Bounds on the magnetization of the extended Hubbard model on the two-leg ladder at n = 3/4

Spin-½ electrons move on an infinite one-dimensional lattice with sites A and B in each cell. Each cell's bonds, with the far end's cell offset in brackets, are of two types:
  α (legs): A–A(1), B–B(1), with t = 1
  β (rungs): A–B, with t = 2
Each site has three bonds.

  H = Σ_bonds [−t T_ij + V n_i n_j] + Σ_sites U d_i,

with T_ij = Σ_σ (c†_iσ c_jσ + h.c.), n_i = n_i↑ + n_i↓ and d_i = n_i↑ n_i↓. Here V = 3 and U = 1. There are n = 3/4 electrons per site, or 3/2 per cell. Let m be twice the total Sᶻ per site, and e(m) the lowest energy per site at that m. How large can m be in a ground state, with and without a field term −b m?

Bounds are rounded outwards (lower ones down, upper ones up), and the lines' intercepts down; a tiny safety margin can shift even round values. Percentages come from the printed numbers, and the percentage of saturation is rounded up.

Lower bounds come from Anderson's argument. In a symmetry-averaged state equivalent terms have equal means, so one cell of H − μ Σ n_i − 2bSᶻ has the same mean as any cluster operator h with the same total coefficient for each type of term. That mean is at least the lowest level of h over all particle numbers. All sites are equivalent. The coefficients are optimized on the sites A0 B0 A1 B1, and then on A0 B0 A1 B1 A2 B2 A3 B3, there with T_ij and S_i·S_j allowed on further pairs (S_i the spin at i), in 16 s a point. Sites are named by position, so B1 is site B of cell 1. Upper bounds are from matrix-product states of bond dimension up to 56. The gap between the two is given relative to the energy 2.914 that the lowest trial state gains over uncorrelated sites, filled at random so as to minimize just the on-site terms. These have energy 2.531.

At m = 1/12, with sites numbered from 1 as listed, the coefficients on four sites, at μ = 2.694 and b = 0.323, round to
  h = −2(T_13 + T_24)/2 − 2(T_12 + T_34)/2 + 2(d_1 + d_2 + d_3 + d_4)/4 + 6(n_1 n_3 + n_2 n_4)/2 + 3(n_1 n_2 + n_3 n_4)/2 − 5.388(n_1 + n_2 + n_3 + n_4)/4 − 1.292(Sᶻ_1 + Sᶻ_2 + Sᶻ_3 + Sᶻ_4)/4.
With 0, 1, 2, … electrons the lowest levels are about 0.00, −3.51, −5.621, −5.621, −5.621, 1.19, 7.99, 16.91, 27.22. The proved minimum gives e ≥ [−5.6210 + 2.694 × 1.5 + 0.323 × 1/6]/2 ≥ −0.764.

At m = 7/12, the coefficients on four sites, at μ = 5.4 and b = 3.92, round to
  h = −2(T_13 + T_24)/2 − 2(T_12 + T_34)/2 + 2(d_1 + d_2 + d_3 + d_4)/4 + 6(n_1 n_3 + n_2 n_4)/2 + 3(n_1 n_2 + n_3 n_4)/2 − 10.8(n_1 + n_2 + n_3 + n_4)/4 − 15.68(Sᶻ_1 + Sᶻ_2 + Sᶻ_3 + Sᶻ_4)/4.
The levels are about 0.00, −6.66, −10.71, −11.480, −11.03, −7.38, −2.51, 5.64, 16.40. The proved minimum gives e ≥ [−11.4801 + 5.4 × 1.5 + 3.92 × 7/6]/2 ≥ 0.596.

The table's other lower bounds, including all those on 8 sites, come from separate certificates that are not shown. Unless stated otherwise, what follows uses the better lower bound in each row. Full polarization is m = 3/4. Each certificate holds at every m, as a line of slope b below e(m).
m | lower bound, 4 sites | lower bound, 8 sites | upper bound | gap | the better bound's line
0 | −0.790 | −0.499 | −0.363 | 4.7% | −0.499
1/12 | −0.764 | −0.479 | −0.383 | 3.3% | −0.516 + 0.437m
1/4 | −0.710 | −0.378 | −0.324 | 1.9% | −1.078 + 2.798m
5/12 | −0.057 | 0.233 | 0.322 | 3.1% | −1.306 + 3.693m
1/2 | 0.270 | 0.541 | 0.654 | 3.9% | −1.307 + 3.695m
7/12 | 0.596 | 0.849 | 0.938 | 3.1% | −1.307 + 3.696m
3/4 | 1.249 | 1.468 | 1.518 | 1.7% | –
At full polarization any large enough b will do, so no line is listed.

Without a field, no line may lie above a trial energy at the ground state's m. Here the state with m = 1/12 reaches −0.383, so m ≤ (−0.383 + 1.078)/2.798 ≤ 0.25. That is 34% of saturation at most. By convexity and spin reversal e(0) is the minimum, so full polarization costs at least 1.468 + 0.383 = 1.851 and at most 1.518 + 0.499 = 2.017 per site. To beat the state with m = 1/4, saturation needs b ≥ (1.468 + 0.324)/0.5 ≥ 3.584.

In a field, m minimizes e − bm. A line a + sm and a trial value Φ of e − bm then require a + (s − b)m ≤ Φ.
  At b = 0.7 the state with m = 1/4 reaches −0.499, so m ≤ (−0.499 + 1.306)/(3.693 − 0.7) ≤ 0.27.
  At b = 1.5 the state with m = 1/4 reaches −0.699, so m ≥ (−0.699 + 0.516)/(0.437 − 1.5) ≥ 0.17 and m ≤ (−0.699 + 1.306)/(3.693 − 1.5) ≤ 0.28.
  At b = 2.2 the state with m = 1/4 reaches −0.874, so m ≥ (−0.874 + 0.516)/(0.437 − 2.2) ≥ 0.20 and m ≤ (−0.874 + 1.306)/(3.693 − 2.2) ≤ 0.29.
  At b = 3 the state with m = 1/4 reaches −1.074, so m ≥ (−1.074 + 0.516)/(0.437 − 3) ≥ 0.21 and m ≤ (−1.074 + 1.307)/(3.696 − 3) ≤ 0.34.

Convexity also brackets the field that holds a given m between chords (lower limits under 0.01 are left out):
  m = 1/12: b ≤ (−0.324 + 0.479)/(1/6) ≤ 0.93
  m = 1/4: b ≥ (−0.378 + 0.383)/(1/6) ≥ 0.03 and b ≤ (1.518 + 0.378)/0.5 ≤ 3.80
  m = 5/12: b ≥ (0.233 + 0.324)/(1/6) ≥ 3.34 and b ≤ (1.518 − 0.233)/(1/3) ≤ 3.86
  m = 1/2: b ≥ (0.541 + 0.324)/0.25 ≥ 3.46 and b ≤ (1.518 − 0.541)/0.25 ≤ 3.91
  m = 7/12: b ≥ (0.849 + 0.324)/(1/3) ≥ 3.51 and b ≤ (1.518 − 0.849)/(1/6) ≤ 4.02